Ising model on the edge-decorated honeycomb lattice, with J₁, J₂, J₃, J₄ and J₅

The infinite edge-decorated honeycomb lattice has sites (2,0), (0,2) of type A and (3,0), (1,1), (0,3) of type B, repeated with periods (2,2) and (−2,4), with metric R² = x² + xy + y². Each site has a spin σ = ±1, and H = Σ J σᵢσⱼ, counting each pair once, with couplings labelled by symmetry class.

class | R² | example | pairs per site
1 | 1 | (2,0) to (1,1), A–B | 6/5
2 | 3 | (3,0) to (1,1), B–B | 6/5
3 | 4 | (2,0) to (0,2), A–A | 3/5
4 | 7 | (0,2) to (3,0), A–B | 12/5
5 | 9 | (3,0) to (0,3), B–B | 6/5

Bound the ground-state energy per site, E₀, for (J₁, J₂, J₃, J₄, J₅) = (3, 1, −2, −1, −2), (6, 6, −5, −5, −4), (3, 2, 2, 1, 1) and (−20, −13, 16, 22, −3).

With spatial averages C = ⟨σᵢσⱼ⟩, the energy per site is E = (6/5)J₁C₁ + (6/5)J₂C₂ + (3/5)J₃C₃ + (12/5)J₄C₄ + (6/5)J₅C₅. An inequality that holds in every state of a small cluster can be averaged over all the cluster's symmetry images. That makes it a linear constraint on these moments in any configuration, periodic or not. Below, a, b, c, … are the values on a cluster's sites, in order, and brackets give the classes of their pairs. Each step adds a constraint that the last optimum violates, and minimizes E again. The steps were picked from a wider search, with the final certificate known.

For (3, 1, −2, −1, −2), E = (18/5)C₁ + (6/5)C₂ − (6/5)C₃ − (12/5)C₄ − (12/5)C₅. Term by term, E ≥ −54/5 at the moments (C₁, C₂, C₃, C₄, C₅) = (−1, −1, 1, 1, 1).
On the triangle a (2,0), b (3,0), c (0,3) [ab in class 1; ac in 4; bc in 5], ⟨(a+b−c)²⟩ = 3 + 2C₁ − 2C₄ − 2C₅ ≥ 1, as the sum is odd, so L₁ = 1 + C₁ − C₄ − C₅ ≥ 0. It was −2 at the last optimum; now linear programming gives E ≥ −6 at (−1, −1, 1, 1, −1).
On the equilateral triangle a (2,−1), b (3,0), c (1,1) [all pairs in class 2], (a+b+c)² ≥ 1 gives L₂ = 1 + 3C₂ ≥ 0. It was −2; now E ≥ −26/5 at (−1, −1/3, 1, 1, −1).
On (2,0), (3,0), (0,2) [ab in 1; ac in 3; bc in 4], (a+b−c)² ≥ 1 gives L₃ = 1 + C₁ − C₃ − C₄ ≥ 0. It was −2, but (−1, −1/3, 1, −1, 1) still reaches −26/5.
On (2,−1), (3,0), (0,2) [ab in 2; ac, bc in 4], (a+b+c)² ≥ 1 gives L₄ = 1 + C₂ + 2C₄ ≥ 0. It was −4/3; now E ≥ −22/5 at (−1, −1/3, 1/3, −1/3, 1/3).
The certificate is E + 22/5 = (12/5)L₁ + (1/5)L₂ + (6/5)L₃ + (3/5)L₄, in which no term is negative. From above, a search of periodic cells suggests σ = −1 only at (3,0), (1,1), (4,1), (0,3), (3,3), (1,4), with periods (6,0), (0,6) (15-site cell). Per cell 12 of 18, 12 of 18, 0 of 9, 24 of 36 and 0 of 18 pairs are antiparallel, and the moments are (−1/3, −1/3, 1, −1/3, 1), so E₀ = −22/5.
Relative to the ordering energy (a uniformly random configuration’s energy minus this one’s), 22/5, the gap went 145%, 36%, 18%, 18%, 0, and dropping one constraint reopens it to 73% (L₁), 9.1% (L₂), 18% (L₃) or 18% (L₄). The simpler choice of σ = +1 on type A and σ = −1 on type B has moments (−1, 1, 1, −1, 1), so the certificate's nonzero term is L₂ = 4, and it lies (1/5)·4 = 4/5 above the lower bound.

For (6, 6, −5, −5, −4), E = (36/5)C₁ + (36/5)C₂ − 3C₃ − 12C₄ − (24/5)C₅. With L₁ to L₄, E ≥ −15 at (1, −1/3, 1, 1, 1).
On the sites of L₄, (a+b−c)² ≥ 1 gives L₅ = 1 + C₂ − 2C₄ ≥ 0. It was −4/3; now E ≥ −59/5 at (1/3, −1/3, 1, 1/3, 1).
The certificate is E + 59/5 = (24/5)L₁ + (8/5)L₂ + (12/5)L₃ + (12/5)L₅ + (3/5)(1 − C₃). Take σ = +1 only at (1,1), (4,1), (1,4), with periods (6,0), (0,6) (15-site cell). Per cell 6 of 18, 12 of 18, 0 of 9, 12 of 36 and 0 of 18 pairs are antiparallel, which matches the optimum, so E₀ = −59/5.
Relative to the ordering energy, 59/5, the gap went 27%, 0, and dropping one constraint reopens it to 47% (L₁), 27% (L₂), 27% (L₃) or 27% (L₅). For general couplings the multipliers are −6J₅/5 on L₁, (J₁ + 2J₂ + 2J₄)/5 on L₂, (6J₁ + 6J₅)/5 on L₃, (−3J₁ − 6J₄)/5 on L₅ and (−6J₁ − 3J₃ − 6J₅)/5 on (1 − C₃). Varying J₂ alone, the proof holds for J₂ ≥ 2. Below 2 the structure is beaten by σ = +1 everywhere, with moments (1, 1, 1, 1, 1).

For (3, 2, 2, 1, 1), E = (18/5)C₁ + (12/5)C₂ + (6/5)C₃ + (12/5)C₄ + (6/5)C₅. With L₁ to L₅, E ≥ −38/5 at (−1, −1/3, −1, −1/3, −1).
On (2,0), (3,0), (1,1) [ab, ac in 1; bc in 2], (a+b+c)² ≥ 1 gives L₆ = 1 + 2C₁ + C₂ ≥ 0. It was −4/3; now E ≥ −6 at (−1, 1, −1, −1, −1).
On the sites of L₃, (a+b+c)² ≥ 1 gives L₇ = 1 + C₁ + C₃ + C₄ ≥ 0. It was −2; now E ≥ −22/5 at (−1/3, −1/3, −1/3, −1/3, −1).
On (1,−2), (−2,1), (1,1) [all pairs in class 5], (a+b+c)² ≥ 1 gives L₈ = 1 + 3C₅ ≥ 0. It was −2; now E ≥ −18/5 at (−1/3, −1/3, −1/3, −1/3, −1/3).
On a (2,0), b (3,0), c (1,1), d (0,2), e (0,3) [ab, ac, cd, de in 1; bc, ce in 2; ad in 3; ae, bd in 4; be in 5], ⟨(a+b+c+d+e)²⟩ = 5 + 8C₁ + 4C₂ + 2C₃ + 4C₄ + 2C₅ ≥ 1, so L₉ = 2 + 4C₁ + 2C₂ + C₃ + 2C₄ + C₅ ≥ 0. It was −4/3; now E ≥ −38/15 at (1/9, −1/3, −7/9, −1/3, −1/3).
The certificate is E + 38/15 = (1/5)L₂ + (1/5)L₄ + (2/5)L₇ + (2/15)L₈ + (4/5)L₉. Take σ = −1 only at (2,−12), (3,−12), (4,−11), (0,−9), (−9,0), (2,0), (8,0), (1,1), (7,1), (−12,2), (0,2), (−12,3), (−11,4), (1,7), (0,8), with periods (2,2), (18,−18) (30-site cell). Per cell 16 of 36, 24 of 36, 16 of 18, 48 of 72 and 24 of 36 pairs are antiparallel, which matches the optimum, so E₀ = −38/15.
Relative to the ordering energy, 38/15, the gap went 200%, 137%, 74%, 42%, 0, and dropping one constraint reopens it to 11% (L₂), 11% (L₄), 2.6% (L₇), 11% (L₈) or 42% (L₉). As C₄ = −1/3 − (1/6)L₂ + (1/2)L₄, any configuration within ε of E₀ has −1/3 − (5/6)ε ≤ C₄ ≤ −1/3 + (5/2)ε.

For (−20, −13, 16, 22, −3), E = −24C₁ − (78/5)C₂ + (48/5)C₃ + (264/5)C₄ − (18/5)C₅. With L₁ to L₉, E ≥ −528/5 at (1, 1, −1, −1, 1).
On (3,0), (1,1), (0,2) [bc in 1; ab in 2; ac in 4], (a−b+c)² ≥ 1 gives L₁₀ = 1 − C₁ − C₂ + C₄ ≥ 0. It was −2; now E ≥ −258/5 at (1/2, 0, −1, −1/2, 1).
On the sites of L₁, (a−b+c)² ≥ 1 gives L₁₁ = 1 − C₁ + C₄ − C₅ ≥ 0. It was −1; now E ≥ −48 at (1/2, 0, −1, −1/2, 0).
On (2,0), (1,1), (0,2) [ab, bc in 1; ac in 3], (a−b+c)² ≥ 1 gives L₁₂ = 1 − 2C₁ + C₃ ≥ 0. It was −1; now E ≥ −1152/25 at (1/5, 1/5, −3/5, −3/5, 1/5).
On a (4,−4), b (3,−3), c (0,−2), d (1,−2), e (2,−2), f (6,−2), g (2,−1), k (5,−1), l (2,0), m (3,0), o (4,0), p (1,1), r (4,1), s (−2,2), t (−1,2), u (0,2), v (4,2), w (0,3), β (0,4), add these lines, whose means follow the arrows:
  −8(eg + gl + lm + lp + mo + pu) → −48C₁
  8(el + lo + lu) + 3(ae + ce + fo + ov + su + uβ) → 42C₃
  12(bl + dl + kl + lr + lt + lw) + 6(ad + ag + bc + cg + em + ep + fm + fr + go + gu + kv + mu + mv + op + ps + pβ + sw + tβ) → 180C₄
  −6(bm + dp + gk + gt + mw + pr) → −36C₅
  6(ac + fv + sβ) − 3(af + cs + eo + eu + ou + vβ) → 0, in a further class 6, with R² = 12
  6(bo + du + ek + et + ow + ru) − 6(ak + bf + ct + ds + rβ + vw) → 0, in a further class 7, with R² = 13
Over 2¹⁹ states the least sum is −138, so L₁₃ = 23 − 8C₁ + 7C₃ + 30C₄ − 6C₅ ≥ 0. It was −2; now E ≥ −1122/25 at (1/5, 1/5, −3/5, −3/5, −2/15).
On the sites of L₉, ⟨(a+b−c+d+e)²⟩ = 5 − 4C₂ + 2C₃ + 4C₄ + 2C₅ ≥ 1, so L₁₄ = 2 − 2C₂ + C₃ + 2C₄ + C₅ ≥ 0. It was −1/3; now E ≥ −221/5 at (1/4, 1/6, −1/2, −7/12, 0).
The certificate is E + 221/5 = 3L₄ + (363/25)L₁₀ + (49/50)L₁₂ + (47/50)L₁₃ + (51/25)L₁₄. Take σ = +1 only at (0,−4), (0,−3), (0,−2), (−1,−1), (−2,0), (2,0), (1,1), (0,2), (4,2), (5,2), (6,2), (0,3), (0,4), (2,6), (3,6), (4,6), with periods (−4,8), (10,4) (40-site cell). Per cell 18 of 48, 20 of 48, 18 of 24, 76 of 96 and 24 of 48 pairs are antiparallel, which matches the optimum, so E₀ = −221/5.
Relative to the ordering energy, 221/5, the gap went 139%, 17%, 8.6%, 4.3%, 1.5%, 0, and dropping one constraint reopens it to 2.3% (L₄), 18% (L₁₀), 2.5% (L₁₂), 4.3% (L₁₃) or 1.5% (L₁₄). The simpler choice of σ = −1 only where x − y ≡ 0, 1, 2, 7, 8 mod 9 (15-site cell) has moments (1/3, 1/9, −1/3, −5/9, −1/3), so the certificate's nonzero term is L₁₃ = 10/3, and it lies (47/50)·(10/3) = 47/15 above the lower bound.

The searches whose results were kept took 1 s.